Free energy of a mixed-spin Heisenberg cluster of seven sites

Quantum spins a of size 1 and b, c, d, e, f, g of size 1/2 have H = ΣJ S·S′ = a·b + a·c + a·d + a·e + a·f + b·c + b·d + c·d + f·g. With ħ and Boltzmann's constant 1, bound F = −T ln Z at T = 1.

Bounds are rounded outwards (lower ones down, upper ones up), and the gaps between them come from the printed numbers.

There are 3 × 2⁶ = 192 states. With X = S(S + 1) = 2 and 3/4, the means mₙ of Hⁿ over them are m₁ = 0, m₂ = ΣJ²XX′/3 = (5×(3/4)×2 + 4×(3/4)²)/3 = 13/4 and, with four triangles, abc, abd, acd and bcd, m₃ = (2/3)ΣΠ(JX) − ΣJ³XX′/6 = (2/3)(3×9/8 + 27/64) − (39/4)/6 = 29/32. Exact integer traces give the next ones as 797/32, 1545/128, 30833/128, 68845/512.

Adding angular momenta, a·(b + c + d + e + f) ≥ −7/2, (b·c + b·d + c·d) ≥ −3/4 and f·g ≥ −3/4, so H ≥ −5. Parallel spins give the ceiling 7/2.

Z/192 is the mean over the spectrum of φ(x) = exp(−x), whose derivatives alternate in sign. A Gauss, Radau or Lobatto rule replaces the spectrum by a few weighted nodes with the same first K moments. It fixes none, one or both of those two ends as nodes, and the others are the roots of an orthogonal polynomial. By Hermite's remainder it overestimates Z if it has a node at −5, and otherwise underestimates it.
K = 2: Radau gives (13/113) φ(−5) + (100/113) φ(13/20) ≈ 17.07 + 0.46, so F ≥ −8.122.
   Radau gives (49/62) φ(−13/14) + (13/62) φ(7/2) ≈ 2.000 + 0.006, so F ≤ −5.953.
K = 3: Lobatto gives 0.04686 φ(−5) + 0.7941 φ(−185/456) + 0.1590 φ(7/2) ≈ 6.955 + 1.191 + 0.005, so F ≥ −7.356.
   Gauss, from the roots of 104x² − 29x − 338, gives 0.53855 φ(−1.6687) + 0.4614 φ(1.948) ≈ 2.857 + 0.066, so F ≤ −6.330.
K = 4: Radau, from the roots of 928x² − 1128x − 2451, gives 0.02141 φ(−5) + 0.629833 φ(−1.12733) + 0.3488 φ(2.343) ≈ 3.178 + 1.945 + 0.033, so F ≥ −6.898.
   Radau, from the roots of 26704x² + 43056x − 39893, gives 0.32863 φ(−2.2703) + 0.5643 φ(0.6580) + 0.1071 φ(7/2) ≈ 3.182 + 0.292 + 0.003, so F ≤ −6.503.
K = 5: Lobatto, from the roots of 824854x² + 617301x − 1521368, gives 0.009581 φ(−5) + 0.4286 φ(−1.783) + 0.4682 φ(1.035) + 0.09363 φ(7/2) ≈ 1.422 + 2.549 + 0.166 + 0.003, so F ≥ −6.679.
   Gauss, from the roots of x³ − 0.15471x² − 7.6203x − 0.40345, gives 0.21554 φ(−2.6566) + 0.57393 φ(−0.05302) + 0.21053 φ(2.864) ≈ 3.071 + 0.605 + 0.012, so F ≤ −6.562.
K = 6: Radau, from the roots of x³ − 1.0349x² − 6.5505x + 1.9212, gives 0.004612 φ(−5) + 0.29319 φ(−2.2523) + 0.5242 φ(0.2840) + 0.1780 φ(3.003) ≈ 0.684 + 2.788 + 0.395 + 0.009, so F ≥ −6.613.
   Radau, from the roots of x³ + 1.84603x² − 4.39445x − 3.39235, gives 0.14420 φ(−2.9467) + 0.5014 φ(−0.6555) + 0.2792 φ(1.756) + 0.07521 φ(7/2) ≈ 2.746 + 0.966 + 0.048 + 0.002, so F ≤ −6.582.

Twenty traces took 0.01 s. Gaps are relative to −T ln 192 − F, which is 1.33 at the last row's midpoint, and K = 11 is skipped.
K | F ≥ | F ≤ | gap
6 | −6.613 | −6.582 | 2.3%
7 | −6.5941 | −6.5875 | 0.50%
8 | −6.5905 | −6.5890 | 0.11%
9 | −6.58948 | −6.58927 | 0.016%
10 | −6.589353 | −6.589318 | 0.0026%
12 | −6.58932770 | −6.58932689 | 6.1×10⁻⁵%
For the lower bound at K = 6, the bond-by-bond floor −8 gives −6.686, and the floor −3.79 from a certified diagonalization gives −6.598.

The susceptibility has χT = tr M²e^(−H/T)/Z, with M = ΣSᶻ. The same rules bound that trace, on the spectrum weighted by M², and it is divided by the opposite bound on Z. The mean of M² over all states is ΣX/3 = 13/6, that of M²H is (2/9)ΣJXX′ = 13/6, and higher powers of H give 431/48, 3821/192, 2551/32, 164569/768. With K = 12:
T | F ≥ | F ≤ | χT ≥ | χT ≤
4 | −21.423 | −21.422 | 1.690 | 1.691
2 | −11.265 | −11.264 | 1.346 | 1.347
1 | −6.590 | −6.589 | 0.939 | 0.940
1/2 | −4.705 | −4.704 | 0.575 | 0.577
1/4 | −4.13 | −4.05 | 0.19 | 0.35